Delsarte–Yudin bounds for 99 particles on the sphere S² with the Riesz repulsion 1/r²

N = 99 classical particles lie on the unit sphere in ℝ³, and r is the chord between two. The energy E sums 1/r² over all 4851 pairs, and E₀ is its minimum.

Bounds are rounded outwards (lower ones down, upper ones up) after allowing for numerical error, which can move even a round value. Gaps come from the printed bounds, and shares of the gap are rounded so that they add up.

With t = x·y = 1 − r²/2, a pair has f(t) = 1/(2 − 2t). The zonal polynomials of S² are P₁ = t, P₂ = (3t² − 1)/2, P₃ = (5t³ − 3t)/2, P₄ = (35t⁴ − 30t² + 3)/8, P₅ = (63t⁵ − 70t³ + 15t)/8, P₆ = (231t⁶ − 315t⁴ + 105t² − 5)/16, P₇ = (429t⁷ − 693t⁵ + 315t³ − 35t)/16, … By the addition theorem, each structure factor S_k = 1 + (2/99) Σ_pairs P_k(t) is a sum of squares. For h = Σ c_k P_k,
E = 4900.5 c₀ − 49.5 h(1) + Σ_pairs (f − h) + 49.5 Σ_(k≥1) c_k S_k,
so E₀ ≥ 4900.5 c₀ − 49.5 h(1) if h ≤ f and c₁, c₂, … ≥ 0.

Where should h touch f? The uniform moments are ⟨t^j⟩ = 0, 1/3, 0, 1/5, 0, 1/7, 0, 1/9, 0, … If S₁ to S_m vanished, a particle's 98 partners would have Σ t^j = 99⟨t^j⟩ − 1 = −1, 32, −1, 94/5, −1, 92/7, −1, 10, −1, … up to j = m. Rule m, the Gauss or Radau quadrature for these sums, puts w partners at each root t of a polynomial. As f's derivatives are nonnegative, its Hermite interpolant there is an h ≤ f. Each has c_k ≥ 0, and proves E₀ ≥ 49.5 Σ w f. The last column is the rule's own 1 + Σ w P_(m+1)(t), which no real configuration can make negative. The table skips some m, and its entries are calculated from the unrounded t and w.
m | polynomial | t (w) | f(t) | lower bound | S_(m+1)
1 | 98t + 1 | −0.010 (98) | 0.4949 | 2400 | −48
2 | (t + 1)(97t − 31) | −1 (24.49), 0.320 (73.51) | 0.2500, 0.7348 | 2976 | −53
3 | 95t² + 2t − 31 | −0.582 (48.97), 0.561 (49.03) | 0.3161, 1.138 | 3529 | −36
4 | (t + 1)(155t² − 58t − 31) | −1 (10.88), −0.298 (50.18), 0.672 (36.94) | 0.2500, 0.3853, 1.524 | 3877 | −39
6 | (t + 1)(1015t³ − 395t² − 435t + 79) | −1 (6.11), −0.580 (32.17), 0.167 (37.99), 0.802 (21.73) | 0.2500, 0.3164, 0.6003, 2.530 | 4429 | −31
7 | 2905t⁴ + 140t³ − 2430t² − 60t + 237 | −0.863 (17), −0.348 (31.88), 0.323 (31.9), 0.840 (17.22) | 0.2684, 0.3709, 0.7390, 3.117 | 4634 | −26
12 | degree 7 | −1 (1.98), −0.857 (11.61), −0.547 (18.49), −0.134 (21.71), 0.301 (20.66), 0.673 (15.6), 0.913 (7.95) | 0.2500, 0.2693, 0.3231, 0.4407, 0.7151, 1.529, 5.753 | 5124.7 | −19
16 | degree 9 | −1 (1.16), −0.915 (6.93), …, 0.507 (14.07), 0.757 (10.54), 0.926 (6.08) | 0.2500, 0.2610, …, 1.014, 2.060, 6.786 | 5208.1 | −7.2
17 | degree 9 | −0.971 (3.61), −0.853 (8.06), …, 0.522 (13.35), 0.762 (10.19), 0.927 (6.01) | 0.2536, 0.2699, …, 1.046, 2.098, 6.828 | 5210.4 | 1.1
At m = 18, the rule has a root outside (−1, 1). Rule 17 has S₁₉ = 21, S₂₀ = 0.50, S₂₁ = −8.4, S₂₂ = 1.5, S₂₃ = −1.6.

For an explicit h of degree 6, round the nodes to −1, −0.6, −0.6, 0.2, 0.2, 0.8, 0.8 (doubled where h is tangent). Calculated unrounded and shown to 4 decimals, f's divided differences are
order 0: 0.25, 0.3125, 0.3125, 0.625, 0.625, 2.5, 2.5
order 1: 0.1563, 0.1953, 0.3906, 0.7813, 3.125, 12.5
order 2: 0.0977, 0.2441, 0.4883, 3.9063, 15.625
order 3: 0.1221, 0.3052, 2.4414, 19.5313
order 4: 0.1526, 1.5259, 12.207
order 5: 0.7629, 7.6294
order 6: 3.8147
h = 0.25 + 0.1563(t + 1) + 0.0977(t + 1)(t + 0.6) + 0.1221(t + 1)(t + 0.6)² + 0.1526(t + 1)(t + 0.6)²(t − 0.2) + 0.7629(t + 1)(t + 0.6)²(t − 0.2)² + 3.8147(t + 1)(t + 0.6)²(t − 0.2)²(t − 0.8)
= 0.4648 + 0.752t + 0.6287t² − 1.8921t³ − 1.2207t⁴ + 4.5776t⁵ + 3.8147t⁶
= 0.9752 + 1.5785 P₁ + 1.5381 P₂ + 1.2777 P₃ + 0.91 P₄ + 0.5813 P₅ + 0.2642 P₆.
Here f − h = (t + 1)(t + 0.6)²(t − 0.2)²(t − 0.8)² f⁽⁷⁾(ξ)/5040 ≥ 0, h(1) = 7.125 and E₀ ≥ 4426.

Rule 17 violates S₂₁ ≥ 0. Linear programs go further, with h ≤ f proved in interval arithmetic.
degree | k > 17 held at S_k ≈ 0 | nearest shells t (w) with w ≥ 0.01, uncertified | lower bound | next S_k ≤ −0.002 (k ≤ 44) | seconds
21 | 21 | 0.526 (13.1), 0.763 (10.12), 0.927 (6) | 5210.7 | S₂₂ = −5.9 | 0.08
22 | 20, 21, 22 | 0.528 (12.89), 0.763 (10.07), 0.927 (5.99) | 5210.9 | S₂₃ = −10 | 0.1
23 | 20, 21, 22, 23 | 0.538 (11.92), 0.764 (9.92), 0.927 (5.98) | 5211.3 | S₂₄ = −8.2 | 0.1
24 | 20, 21, 22, 23, 24 | 0.554 (10.12), 0.766 (9.75), 0.927 (5.96) | 5211.68 | S₂₅ = −11 | 0.1
44 | 20, 21, 22, 23, 24, 25, 26, 27, 28, 29, 30, 31, 34, 35, 36, 39, 40, 41, 42, 43, 44 | 0.722 (5.56), 0.789 (5.43), 0.928 (5.84) | 5213.65 | – | 0.2

The best of 1000 numerical descents has, numerically, the point group C2, 50 kinds of site and the Delaunay coordinations 5 (×12), 6 (×87), with t from −1 to 0.938. Its verified energy gives 5213.65 ≤ E₀ ≤ 5221.38. Relative to the upper bound, the gap is 54% at degree 1, 43% at 2, 32% at 3, 26% at 4, 15% at 6, 11% at 7, 1.9% at 12, 0.25% at 16, 0.21% at 17, 0.20% at 21, 0.20% at 22, 0.19% at 23, 0.19% at 24 and 0.15% at 44.

Of the remaining gap of 7.73, Σ (f − h) supplies 45.4% (all shares are uncertified, and from unrounded values). Here the trial's pairs are assigned to the relaxed optimum's nearest shell in t, for the first 7 of 20:
r | partners, relaxed | partners, trial | share of gap
0.380 | 5.84 | 5.96 | 42.5%
0.649 | 5.43 | 5.47 | 2.2%
0.746 | 5.56 | 5.72 | 0.5%
0.967 | 9.73 | 9.78 | 0.2%
1.082 | 5.05 | 5.27 | under 0.1%
1.228 | 4.76 | 4.53 | under 0.1%
1.275 | 8.02 | 8.06 | under 0.1%
The S_k supply 54.6%, with 26.5% from those that the next table leaves out. Forbidding P_k at degree 44 adds the last column to the relative gap. A 0 means zero within the solvers' tolerance.
k | c_k | relaxed S_k | trial S_k | share of gap | loss
1 | 2.46 | 0 | 7.7×10⁻⁹ | under 0.1% | 71%
2 | 2.89 | 0 | 4.3×10⁻⁵ | 0.1% | 50%
14 | 0.177 | 0 | 0.065 | 7.4% | 0.81%
15 | 0.0923 | 0 | 0.052 | 3.1% | 0.43%
16 | 0.0392 | 0 | 0.052 | 1.3% | 0.15%
17 | 0.0109 | 0 | 1.3 | 8.7% | 0.029%
18 | 0 | 8.5 | 8.3 | 0% | 0
19 | 0 | 7.2 | 4.2 | 0% | 0
20 | 0.00535 | 0 | 0.45 | 1.6% | 0.014%
22 | 0.0173 | 0 | 0.53 | 5.9% | 0.031%

No slack term can exceed the gap, so a ground state has every r ≥ 0.2 (by interval bounds on the last f − h; the trial's least is 0.352) and S₁ ≤ 7.73/(49.5c₁) ≤ 0.064, or |Σx| ≤ 2.6.